A contact force in a quartic potential

(a) A particle on the line has H = −d²/dx² − 4δ(x) + V with V = x⁴/2 − x²/4 + |x|/4 (ħ²/2m = 1). Enclose its lowest energy E₀.
(b) As in (a), with V = x⁴/2 − x² + |x|/4.
(c) As in (a), with V = x⁴/2 − 4x² + |x|/4.

Bounds are rounded outwards (lower ones down, upper ones up). Gaps and percentages come from the rounded numbers as printed.

(a) The ground state is even, so work on x > 0. The energy is ∫(ψ′² + Vψ²) − 2ψ(0)². Completing the square with any W gives ∫((ψ′ + Wψ)² + Uψ²), with U = V + W′ − W², plus a boundary term. The boundary term is (W(0) − 2)ψ(0)², so W(0) = 2 gives E₀ ≥ inf U.

For W = 2, U = x⁴/2 − x²/4 + x/4 − 4, and
  U + 4 = x⁴/2 − x²/4 + x/4 = x(x − 1/2)²(x/2 + 1/2) + x²/8 + x/8 ≥ 0
so E₀ ≥ −4.

With W = 2 + ax, inf U is largest near a = 0.0453. For W = 2 + x/20, U = x⁴/2 − x²/4 + x/4 + 1/20 − (x²/400 + x/5 + 4), and
  U + 3959/1000 = x⁴/2 − 101x²/400 + x/20 + 9/1000 = (x − 9/20)²(x²/2 + 4x/9 + 2/45) + x³/180 + 13x²/7200 ≥ 0
so E₀ ≥ −3959/1000 = −3.959.

Upper bound. In this form of the energy a trial state needs no condition at 0. Take ψ = (1 + x/2)φ with φ = e^(−5x/2), so that ψ′/φ = −5x/4 − 2. Averaging over the normalized φ², ⟨xⁿ⁺¹⟩/⟨xⁿ⟩ = (n + 1)/5, so ⟨x⟩ = 1/5, ⟨x²⟩ = 2/25, ⟨x³⟩ = 6/125, ⟨x⁴⟩ = 24/625, ⟨x⁵⟩ = 24/625 and ⟨x⁶⟩ = 144/3125. Then
  norm = ⟨x²/4 + x + 1⟩ = 1/50 + 1/5 + 1 = 61/50
  kinetic = ⟨25x²/16 + 5x + 4⟩ = 1/8 + 1 + 4 = 41/8
  potential = ⟨x⁶/8 + x⁵/2 + 7x⁴/16 − 3x³/16 + x/4⟩ = 18/3125 + 12/625 + 21/1250 − 9/1000 + 1/20 = 2069/25000
Also ψ(0)²/∫φ² = 5, so E₀ ≤ (41/8 + 2069/25000 − 10)/(61/50) < −3.9280.

So −3.9590 ≤ E₀ ≤ −3.9280, a gap of 45% of the height above the sum of min V and the bare contact level (0.0686). Numerically (uncertified) E₀ ≈ −3.93138. On the same scale the lower bounds −4.0000 and −3.9590 miss it by 100% and 40%, and the upper by 4.9%.

(b) The boundary term is (W(0) − 2)ψ(0)², so W(0) = 2 gives E₀ ≥ inf U.

For W = 2, U = x⁴/2 − x² + x/4 − 4, and
  U + 64/15 = x⁴/2 − x² + x/4 + 4/15 = x(x − 11/12)²(x/2 + 11/12) + (25/96)(x − 1)² + x/1728 + 1/160 ≥ 0
so E₀ ≥ −64/15 > −4.2667.

With W = 2 + ax, inf U is largest near a = −0.0747. For W = 2 − 3x/40, U = x⁴/2 − x² + x/4 − 3/40 − (9x²/1600 − 3x/10 + 4), and
  U + 49/12 = x⁴/2 − 1609x²/1600 + 11x/20 + 1/120 = (x − 5/6)²(x²/2 + 513x/625 + 3/250) + 47x³/3750 + 227x²/72000 ≥ 0
so E₀ ≥ −49/12 > −4.0834.

With W = 2 + ax + bx², inf U is largest near a = −0.0490 and b = −0.159. For W = 2 − x/20 − x²/6, U = x⁴/2 − x² + x/4 − x/3 − 1/20 − (x⁴/36 + x³/60 − 797x²/1200 − x/5 + 4), and
  U + 81/20 = 17x⁴/36 − x³/60 − 403x²/1200 + 7x/60 = x(x − 1/2)²(17x/36 + 41/90) + x²/600 + x/360 ≥ 0
so E₀ ≥ −81/20 = −4.05.

Upper bound. Take ψ = (1 − x/4)φ with φ = e^(−7x/4), so that ψ′/φ = 7x/16 − 2. Averaging over the normalized φ², ⟨xⁿ⁺¹⟩/⟨xⁿ⟩ = 2(n + 1)/7, so ⟨x⟩ = 2/7, ⟨x²⟩ = 8/49, ⟨x³⟩ = 48/343, ⟨x⁴⟩ = 384/2401, ⟨x⁵⟩ = 3840/16807 and ⟨x⁶⟩ = 46080/117649. Then
  norm = ⟨x²/16 − x/2 + 1⟩ = 1/98 − 1/7 + 1 = 85/98
  kinetic = ⟨49x²/256 − 7x/4 + 4⟩ = 1/32 − 1/2 + 4 = 113/32
  potential = ⟨x⁶/32 − x⁵/4 + 7x⁴/16 + 33x³/64 − 9x²/8 + x/4⟩ = 1440/117649 − 960/16807 + 24/343 + 99/1372 − 9/49 + 1/14 = −7057/470596
Also ψ(0)²/∫φ² = 7/2, so E₀ ≤ (113/32 − 7057/470596 − 7)/(85/98) < −4.0165.

So −4.0500 ≤ E₀ ≤ −4.0165, a gap of 14% of the height above the sum of min V and the bare contact level (0.240). Numerically (uncertified) E₀ ≈ −4.01879. On the same scale the lower bounds −4.2667, −4.0834 and −4.0500 miss it by 103%, 27% and 13%, and the upper by 0.95%.

(c) The boundary term is (W(0) − 2)ψ(0)², so W(0) = 2 gives E₀ ≥ inf U.

For W = 2, U = x⁴/2 − 4x² + x/4 − 4, and
  U + 47/4 = x⁴/2 − 4x² + x/4 + 31/4 = (x − 2)²(x²/2 + 2x + 31/16) + x²/16 ≥ 0
so E₀ ≥ −47/4 = −11.75.

With W = 2 + ax, inf U is largest near a = −0.893. For W = 2 − x, U = x⁴/2 − 4x² + x/4 − 1 − (x² − 4x + 4), and
  U + 69/8 = x⁴/2 − 5x² + 17x/4 + 29/8 = x(x − 2)²(x/2 + 2) + (x − 15/8)² + 7/64 ≥ 0
so E₀ ≥ −69/8 > −8.63.

With W = 2 + ax + bx², inf U is largest near a = −2.26 and b = 0.707. For W = 2 − 2x + 2x²/3, U = x⁴/2 − 4x² + x/4 + 4x/3 − 2 − (4x⁴/9 − 8x³/3 + 20x²/3 − 8x + 4), and
  U + 15/2 = x⁴/18 + 8x³/3 − 32x²/3 + 115x/12 + 3/2 = x(x − 2)²(x/18 + 26/9) + (2/3)(x − 3/2)² + x/36 ≥ 0
so E₀ ≥ −15/2 = −7.5.

Upper bound. Take ψ = φ = e^(−2x), so that ψ′/φ = −2. Averaging over the normalized φ², ⟨xⁿ⁺¹⟩/⟨xⁿ⟩ = (n + 1)/4, so ⟨x⟩ = 1/4, ⟨x²⟩ = 1/8 and ⟨x⁴⟩ = 3/32. Then
  kinetic = 4
  potential = ⟨x⁴/2 − 4x² + x/4⟩ = 3/64 − 1/2 + 1/16 = −25/64
Also ψ(0)²/∫φ² = 4, so E₀ ≤ (4 − 25/64 − 8) = −281/64 < −4.39.

So −7.50 ≤ E₀ ≤ −4.39, a gap of 49% of the height above the sum of min V and the bare contact level (6.41). Numerically (uncertified) E₀ ≈ −5.096. On the same scale the lower bounds −11.75, −8.63 and −7.50 miss it by 104%, 55% and 38%, and the upper by 11%.